SU(2) electrons at fillings 1/2, 9/10 and 11/10 of graphene's N = 2 Landau level, with bare Coulomb repulsion

Electrons with two degenerate flavours on the infinite plane are confined to graphene's N = 2 Landau level, with ν particles per flux quantum. Lengths are in magnetic lengths ℓ, and energies in e²/ℓ. The pair potential is v(r) = 1/r, with transform v̂(k) = 2π/k. The level's form factor is F = 1 − (3/4)x + (1/16)x², with x = k². We bound ε, the least interaction energy per particle less the uniform mean field, over all flavour states, in this projected model.

Bounds are rounded outwards: lower ones and their terms down, and upper ones (the trial states' energies) up. Gaps and percentages come from the printed numbers.

The guiding centres Rⱼ have a structure factor s = ⟨|Σⱼ exp(ik·Rⱼ)|²⟩/N ≥ 0, averaged over angles and without the mean density's peak. Write x = k² and [f] = ∫s f exp(−x/2) dx. A particle has on average aₘ = 2ν − 2(−1)ᵐ + [Lₘ] ≥ 0 partners of relative angular momentum m, with Laguerre's Lₘ(x). Swapping a pair's flavours gives −(−1)ᵐ, so the SU(2) generators' structure factor, also nonnegative, has moments [Lₘ]′ = 3 − (3/2)aₘ for even m and −3 + (1/2)aₘ for odd m. Pairs of holes can't be negative in number either, so aₘ ≥ 12 − 12/ν for odd m and 4 − 4/ν for even m. With U = (1 − (3/4)x + (1/16)x²)²/(2√x), ε = ε₀ + [U]/2, where ε₀ = −½∫U exp(−x/2) dx = −0.35495, rounded down. Since s ≥ 0, any W ≤ U has [W] ≤ [U], and any Y ≥ 0 has [Y] ≥ 0. A certificate is a W whose moment the constraints bound from below. Interval arithmetic proves each inequality for all x > 0.

ν = 1/2.
W = 0.053335L₀ + 0.0348L₂ + 0.02873L₃ + 0.01387L₄ + 0.00088L₅ = 0.131615 − 0.21567x + 0.21301x²/2 − 0.09301x³/6 + 0.01827x⁴/24 − 0.00088x⁵/120 ≤ U
Y = 0.00001L₀ ≥ 0

x | 0.5 | 1 | 1.6 | 2.4 | 4 | 9.2 | 9.6 | 15
U | 0.2902 | 0.0488 | 0.0006 | 0.0625 | 0.2500 | 0.0613 | 0.0312 | 1.876
W | 0.0485 | 0.0077 | 0.0006 | 0.0379 | 0.1683 | 0.0613 | 0.0295 | 1.512
Y | 0.00001 | 0.00001 | 0.00001 | 0.00001 | 0.00001 | 0.00001 | 0.00001 | 0.00001

So [W] − [Y]′ = 0.14476 − 0.26323ν + 0.05335a₀ + 0.0348a₂ + 0.02873a₃ + 0.01387a₄ + 0.00088a₅, and ε ≥ −0.3550 + 0.0065 = −0.3485.

ν = 9/10. No short certificate was found that gains much.

ν = 11/10. No short certificate was found that gains much.

Upper bounds come from Hartree–Fock states with full flavours and one partly filled. Uniform occupation f of a flavour gives its particles fε₀.

State | ν = 1/2 | ν = 9/10 | ν = 11/10
uniform occupation | −0.177 | −0.3194 | −0.3259
stripes | −0.297 (period 5.6) | −0.3360 (period 6.8) | −0.3394 (period 6.8)
triangular Wigner crystal | −0.272 | −0.3402 (of holes) | −0.3429
triangular crystal of 2-particle bubbles | −0.294 | −0.3299 (of holes) | −0.3344
triangular crystal of 3-particle bubbles | −0.296 | – | –
triangular crystal of 4-particle bubbles | −0.288 | – | –

Optimized lower bounds follow, first from the pair constraints up to a given m, and last with one group of them left out.

Constraints | ν = 1/2 | ν = 9/10 | ν = 11/10 | Time
s ≥ 0 alone | −0.355 | −0.3550 | −0.3550 | –
m ≤ 1 | −0.355 | −0.3550 | −0.3550 | 0.05 s
m ≤ 3 | −0.354 | −0.3550 | −0.3550 | 0.06 s
m ≤ 5 | −0.349 | −0.3550 | −0.3550 | 0.09 s
m ≤ 7 | −0.348 | −0.3550 | −0.3550 | 0.1 s
m ≤ 11 | −0.348 | −0.3550 | −0.3550 | 0.2 s
m ≤ 15 | −0.348 | −0.3550 | −0.3550 | 0.3 s
m ≤ 19 | −0.348 | −0.3550 | −0.3550 | 0.4 s
m ≤ 19 without aₘ ≥ 0 | −0.355 | −0.3550 | −0.3550 | –
m ≤ 19 without the flavour channel | −0.348 | −0.3550 | −0.3550 | –
m ≤ 19 without hole pairs | – | – | −0.3550 | –

With gaps relative to the best trial energy:
At ν = 1/2, −0.348 ≤ ε ≤ −0.297 (17%); at maximal polarization, the pair constraints of the one partly filled flavour give ε ≥ −0.347.
At ν = 9/10, −0.3550 ≤ ε ≤ −0.3402 (4.4%); at maximal polarization, the pair constraints of the one partly filled flavour give ε ≥ −0.3409.
At ν = 11/10, −0.3550 ≤ ε ≤ −0.3429 (3.5%); at maximal polarization, the pair constraints of the one partly filled flavour give ε ≥ −0.3435.

The first amplitudes at the relaxations' optima are uncertified, and 0 means under 0.0005. They're left out for ν = 9/10 and ν = 11/10.

m | 0 | 1 | 2 | 3 | 4 | 5 | 6 | 7
pseudopotential Vₘ | 0.545 | 0.400 | 0.394 | 0.346 | 0.291 | 0.244 | 0.218 | 0.199
ν = 1/2: aₘ with pair constraints | 0 | 1.85 | 0 | 0 | 0 | 1.65 | 4.09 | 0
in the best trial state | 0 | 1.77 | 0 | 1.32 | 0 | 1.85 | 0 | 2.26